Weighted clusters for a compass–Heisenberg-type model on the checkerboard lattice, K = (1, 1), J = −0.2

Spins 1/2 with Pauli matrices σ = (X, Y, Z) sit on the infinite checkerboard lattice (a square lattice with both diagonals in every other square). Its 2D cell has four sites (A1 to A4), and A2(−1,0) is A2 shifted by (−1,0) cells. Each cell's twelve bonds form two symmetry classes:
class 1, K₁ = 1: x-bonds A1–A2, A1–A2(−1,0), A1–A3, A1–A3(0,−1), A2–A4, A2–A4(0,−1), A3–A4, A3–A4(−1,0) (making a connected net)
class 2, K₂ = 1: y-bonds A1–A4, A2–A3; z-bonds A1–A4(−1,−1), A2–A3(1,−1) (making chains)
H = Σ K σᵞᵢσᵞⱼ + J Σ σᵢ·σⱼ counts each bond once, with J = −0.2. Here γ is the bond's own axis. Bound the ground-state energy per site, e.

Bounds are rounded outwards (lower ones down, upper ones up). Unless stated otherwise, gaps and percentages come from the printed numbers.

Let k₁, k₂ be the means of ⟨σᵞσᵞ⟩ over each class and c₁, c₂ those of ⟨σ·σ⟩ over each class. Then e = 2k₁ + k₂ − 0.4 c₁ − 0.2 c₂. A symmetry that permutes the bonds' axes permutes X, Y and Z with them, by a rotation that includes time reversal if the permutation is odd. One bond is diagonal in Bell states, with levels −0.4, −1.2, 0.8, 0.8. Term by term, e ≥ −3 × 1.2 = −3.6000.

Any state bounds e from above. These repeat a unit along the given cell vectors, perhaps with commuting or disjoint gates on top, so that interval arithmetic can evaluate them on the infinite lattice.
optimized unit | repeated by | e ≤
four unentangled spins | (1,0) (0,1) | −1.8 + 10⁻⁶
four spins with 12 commuting gates exp(−iθSᶻSᶻ), one a bond, in local axes | (1,0) (0,1) | −1.8971
one 16-site cluster | (2,0) (0,2) | −1.8656
one 16-site cluster joined by three 4-site gates | (2,0) (0,2) | −1.8989

For Anderson's cluster bound, spread one cell's total couplings, 8 for k₁, 4 for k₂, −1.6 for c₁ and −0.8 for c₂, over the matching terms in a cluster, to make an operator W. Averaged over its symmetry copies, ⟨W⟩ = 4e in the ground state, so e ≥ λ/4 for its lowest eigenvalue λ. The weights can be tuned, and other terms added with weights that cancel over equivalent places, since neither changes that average. These are six of 50 clusters tried with tuned weights, each the best trade-off of bound and simplicity in its size range, except III, picked as a weaker contrast:
I, a tetrahedron with one of its twelve neighbours: A1, A2, A3, A4, A2(−1,1)
II, A1 with its six neighbours: A1, A4, A4(−1,−1), A2, A3, A2(−1,0), A3(0,−1)
III, a tetrahedron with four of its twelve neighbours: A1, A2, A3, A4, A1(1,1), A2(−1,1), A3(1,−1), A4(−1,−1)
IV, a triangle with six of its ten neighbours: A1, A3, A4, A2, A2(−1,1), A1(0,1), A4(−1,0), A1(1,1), A4(−1,−1)
V, a class-1 bond with its eight neighbours: A1, A2, A3(0,−1), A4(0,−1), A1(1,0), A2(−1,0), A3(1,−1), A4(−1,−1), A3, A4
VI, A1 with its six neighbours and six further sites: A1, A4, A4(−1,−1), A2, A3, A2(−1,0), A3(0,−1), A4(−1,0), A4(0,−1), A1(1,0), A1(−1,0), A1(0,1), A1(0,−1)

The table has certified lower bounds on e, with the number of free weights in brackets. The gap is from a row's best bound to the best trial state's energy, relative to that energy's magnitude, 1.8989.
cluster | sites | bonds by class | equal weights | tuned weights | added pair terms | added four-site terms | gap | seconds
I | 5 | 4+3 | −2.0571 | −1.9775 (6) | −1.9619 (13) | −1.9598 (19) | 3.2% | 0.1
II | 7 | 8+4 | −1.9879 | −1.9238 (4) | −1.9129 (8) | −1.9121 (14) | 0.70% | 0.4
III | 8 | 4+6 | −1.9997 | −1.9574 (2) | −1.9465 (5) | none free | 2.5% | 0.9
IV | 9 | 8+6 | −1.9780 | −1.9166 (14) | −1.9040 (46) | not run | 0.27% | 6
V | 10 | 13+6 | −1.9664 | −1.9087 (18) | −1.9020 (63) | not run | 0.16% | 13
VI | 13 | 16+8 | −1.9748 | −1.9196 (10) | −1.9048 (45)* | not run | 0.31% | 69
A * marks a search that stopped early. On V, tuned weights close 85% of the gap from −1.9664 and added pair terms 9.9%. The 7 sites of II beat the 8 of III by 0.0344.

Number the sites of IV from 1 to 9. Each row's terms share its weight evenly.
for | terms | equal weight | mean in a ground state of that W | tuned weight
k₁ | 1–2, 2–3 | 2 | −0.850 | 5.45
k₁ | 1–4, 3–4 | 2 | −0.880 | −0.33
k₁ | 2–6, 2–7 | 2 | −0.917 | 3.38
k₁ | 5–6, 5–7 | 2 | −0.941 | −0.5
k₂ | 1–3 | 2/3 | −0.166 | 0.62
k₂ | 1–9, 3–8 | 4/3 | −0.377 | 0.52
k₂ | 2–4 | 2/3 | −0.139 | 1.3
k₂ | 2–5 | 2/3 | −0.143 | 1.29
k₂ | 6–7 | 2/3 | −0.205 | 0.27
c₁ | 1–2, 2–3 | −0.4 | −0.650 | −0.57
c₁ | 1–4, 3–4 | −0.4 | −0.498 | −0.25
c₁ | 2–6, 2–7 | −0.4 | −0.679 | −0.63
c₁ | 5–6, 5–7 | −0.4 | −0.553 | −0.15
c₂ | 1–3 | −2/15 | 0.872 | 0.32
c₂ | 1–9, 3–8 | −4/15 | 0.917 | −0.18
c₂ | 2–4 | −2/15 | 0.954 | −0.68
c₂ | 2–5 | −2/15 | 0.964 | −0.69
c₂ | 6–7 | −2/15 | 1.000 | 0.43
Equal weights let k₂ be −0.377 on 1–9 but −0.139 on the equivalent 2–4. Tuning gives these two terms the weights 0.26 and 1.3, and both means become −0.169 in a mixture of the tuned W's lowest states. With these rounded weights, interval Cholesky factorization proves W ≥ −7.6665, so e ≥ −1.9167. The table's −1.9166 comes from a separate certificate, with the weights tuned to seven decimals.

That optimum still tells apart operators that the lattice makes equivalent. Added terms equalize the sets (a), (b) and (c) in turn, each the best of up to four tried, using ten of the 32 further free weights.
set | added terms | mean just before its turn | weight
(a) | Y₁Y₈, Y₃Y₉ | −0.066 | 0.073
(a) | Z₁Z₈, Z₃Z₉ | 0.019 | 0.164
(a) | Y₄Y₅ | −0.044 | −0.117
(a) | Z₄Z₅ | −0.031 | −0.12
(b) | Z₁Z₃ | 0.172 | 0.181
(b) | Y₁Y₉, Y₃Y₈ | 0.168 | −1.711
(b) | Z₂Z₄ | 0.177 | 2.161
(b) | Y₂Y₅ | 0.181 | 0.508
(b) | Y₆Y₇ | 0.161 | −1.139
(c) | X₁X₅, X₃X₅ | −0.929 | −0.508
(c) | X₂X₉, X₂X₈ | −0.914 | 2.284
(c) | X₄X₇, X₄X₆ | −0.932 | −1.197
(c) | X₄X₉, X₄X₈ | −0.933 | −0.579
The 18 earlier weights are now 4.084, −0.409, 4.667, −0.342, 0.265, −1.157, 3.442, 2.249, −0.799, −0.758, −0.103, −0.672, −0.067, 0.054, 1.367, −2.362, −0.921, 1.062. With this rounding, W ≥ −7.6240, so e ≥ −1.9060, a gain of 0.0107. With unrounded weights, the three steps bring 31%, 38% and 31% of the gain. The table's −1.9040 comes from a separate certificate, with all 46 free weights tuned to seven decimals.

The best lower bound is the table's entry for V with added pair terms, whose certificate isn't printed. So −1.9020 ≤ e ≤ −1.8989, which is 0.0989 to 0.1020 below the unentangled state's −1.8. Diagonalizing 16 sites with periods (2,0) (0,2) gives an uncertified −1.9004.
uncertified mean | optimum of cluster V | best trial state | difference × coefficient in e
k₁ | −0.9393 | −0.9450 | −0.0114
k₂ | −0.1514 | −0.1418 | 0.0096
c₁ | −0.8016 | −0.8169 | 0.0061
c₂ | 0.9630 | 0.9697 | −0.0013
The last column adds up to 0.0030, which differs from cluster V's gap of 0.0031 owing to rounding.

Retuning cluster V, without added terms, at other values of J gives these bounds, beside its uncertified means:
J | e ≥ | k₁ | k₂ | c₁ | c₂
−0.8 | −2.3319 | −0.31 | 0.24 | 0.75 | 0.93
−0.6 | −1.9381 | −0.55 | −0.07 | 0.21 | 0.86
−0.4 | −1.8348 | −0.82 | −0.21 | −0.47 | 0.88
0 | −2.0650 | −0.97 | −0.13 | −0.97 | 0.98
0.2 | −2.2831 | −0.96 | −0.12 | −1.08 | 0.97
0.6 | −2.8343 | −0.91 | −0.10 | −1.22 | 0.90
Used as a trial state at another J, the original ground state has energy e + (2c₁ + c₂)(J + 0.2), which can't be below that row's bound. Since e ≤ −1.8989, J = 0 gives 2c₁ + c₂ ≥ (−2.0650 + 1.8989)/0.2 ≥ −0.831 and J = −0.4 gives 2c₁ + c₂ ≤ (−1.8348 + 1.8989)/(−0.2) ≤ −0.320.